An exciton in a spherical nanocrystal with an ionized acceptor

An electron (1) and a hole (2) have the mass ratio m₂/m₁ = 3. In excitonic units, without image forces, H = −0.375∇₁² − 0.125∇₂² + 2/r₁ − 2/r₂ − 1/r₁₂, in the continuum ball r < 0.5, with ψ = 0 at its wall. Enclose E, the lowest L = 0 level.

Bounds are rounded outwards (lower ones, floors and orbital energies down, and upper ones and Ritz values up). Gaps and differences come from the printed numbers.

With T₁ and T₂ the kinetic terms, 0.2T₁ + 0.01T₂ − 1/r₁₂ is hydrogen-like with 1/μ = 0.1525, so it's at least −μ/2 ≥ −3.28. The rest, with 0.8T₁ and 0.99T₂, has independent particles. Their orbitals, bounded by local energies and named as in hydrogen, put floors under the first levels. The last column is an estimate from above, from the largest basis below.
level | orbitals | their energies | floor | Ritz value
1 | 1s 1s | 20.98, −7.83 | 9.87 | 12.28
2 | 1s 2s | 20.98, 6.52 | 24.22 | 27.35
3 | 2p 2p | 31.50, 2.19 | 30.41 | 36.01
4 | 1s 3s | 20.98, 29.51 | 47.21 | 50.47
5 | 2p 3p | 31.50, 19.88 | 48.10 | 54.18
Given a floor ρ under level 2, Temple's inequality is E ≥ ⟨H⟩ − variance/(ρ − ⟨H⟩) for ⟨H⟩ < ρ. Lehmann's method optimizes it, and can use any later floor that exceeds the previous level's Ritz value, as at levels 2, 3 and 4.

Let x₁, x₂ and x₁₂ be the distances in units of the radius. Trial functions are (1 − x₁)(1 − x₂) times a polynomial Q in them.
Q = 1 has, in the unit ball, ⟨−½∇₁²⟩ = 5, ⟨−½∇₂²⟩ = 5, ⟨1/x₁⟩ = 5/2, ⟨1/x₂⟩ = 5/2 and ⟨1/x₁₂⟩ = 25/14. In H these count 3, 1, 4, −4 and −2 times. So ⟨H⟩ ≈ 15.000 + 5.000 + 10.000 − 10.000 − 3.571, and E ≤ 16.43. With variance 217.0, Temple subtracts 217.0/7.791: E ≥ −11.5, which is weaker than level 1's floor.
Q = −3 − x₁ + 3x₂ has ⟨−½∇₁²⟩ = 313/61, ⟨−½∇₂²⟩ = 377/61, ⟨1/x₁⟩ = 139/61, ⟨1/x₂⟩ = 199/61 and ⟨1/x₁₂⟩ = 1269/671. So ⟨H⟩ ≈ 15.393 + 6.180 + 9.115 − 13.049 − 3.782, and E ≤ 13.86. With variance 149.6, Temple subtracts 149.6/10.36: E ≥ −0.6, which is weaker than level 1's floor.
Q = −7 − 7x₁ + 16x₂ + x₁₂ + 3x₁² + 3x₁x₂ − 10x₂² + x₁x₁₂ − x₂x₁₂ has ⟨−½∇₁²⟩ ≈ 5.04983, ⟨−½∇₂²⟩ ≈ 8.80843, ⟨1/x₁⟩ ≈ 2.27312, ⟨1/x₂⟩ ≈ 4.09520 and ⟨1/x₁₂⟩ ≈ 2.08668. So ⟨H⟩ ≈ 15.149 + 8.808 + 9.092 − 16.381 − 4.173, and E ≤ 12.50. With variance 37.68, Temple subtracts 37.68/11.73: E ≥ 9.28, which is weaker than level 1's floor.

All Q up to a given degree, with gaps relative to ⟨1/r₁₂⟩ ≈ 4.18:
degree | functions | level whose floor is used | Lehmann lower | Ritz upper | relative gap | seconds, given the integrals
0 | 1 | 2 | −12 | 16.5 | 6.8 | 0.007
1 | 4 | 2 | 3 | 13.6 | 2.5 | 0.01
2 | 10 | 4 | 11.3 | 12.48 | 0.28 | 0.02
3 | 20 | 4 | 12.15 | 12.296 | 0.035 | 0.01
4 | 35 | 4 | 12.267 | 12.2781 | 0.0027 | 0.02
5 | 56 | 4 | 12.27627 | 12.277001 | 1.7e-4 | 0.02
7 | 120 | 4 | 12.2769417 | 12.2769503 | 2.1e-6 | 0.03
9 | 220 | 4 | 12.2769485 | 12.2769500 | 3.6e-7 | 0.08
The first of these printed bounds to beat the floor 9.87 is at degree 2.

At degree 5, keeping only some powers of x₁₂, with the best Ritz value standing for E:
powers | functions | Lehmann | Ritz | E − Lehmann | Ritz − E
0 only | 21 | 12.03 | 12.359 | 0.25 | 0.082
0, 2, 4 | 34 | 12.17 | 12.290 | 0.11 | 0.013
0, 1 | 36 | 12.259 | 12.2798 | 0.018 | 0.0029

The best function's kinetic energies are 15.11 and 9.862, and the central charge contributes 9.025 and −17.54 (uncertified). As the radius varies:
radius | lower | upper
0.3 | 45.5065 | 45.5066
0.4 | 22.7534 | 22.7535
0.5 | 12.2769 | 12.2770
0.6 | 6.5721 | 6.5722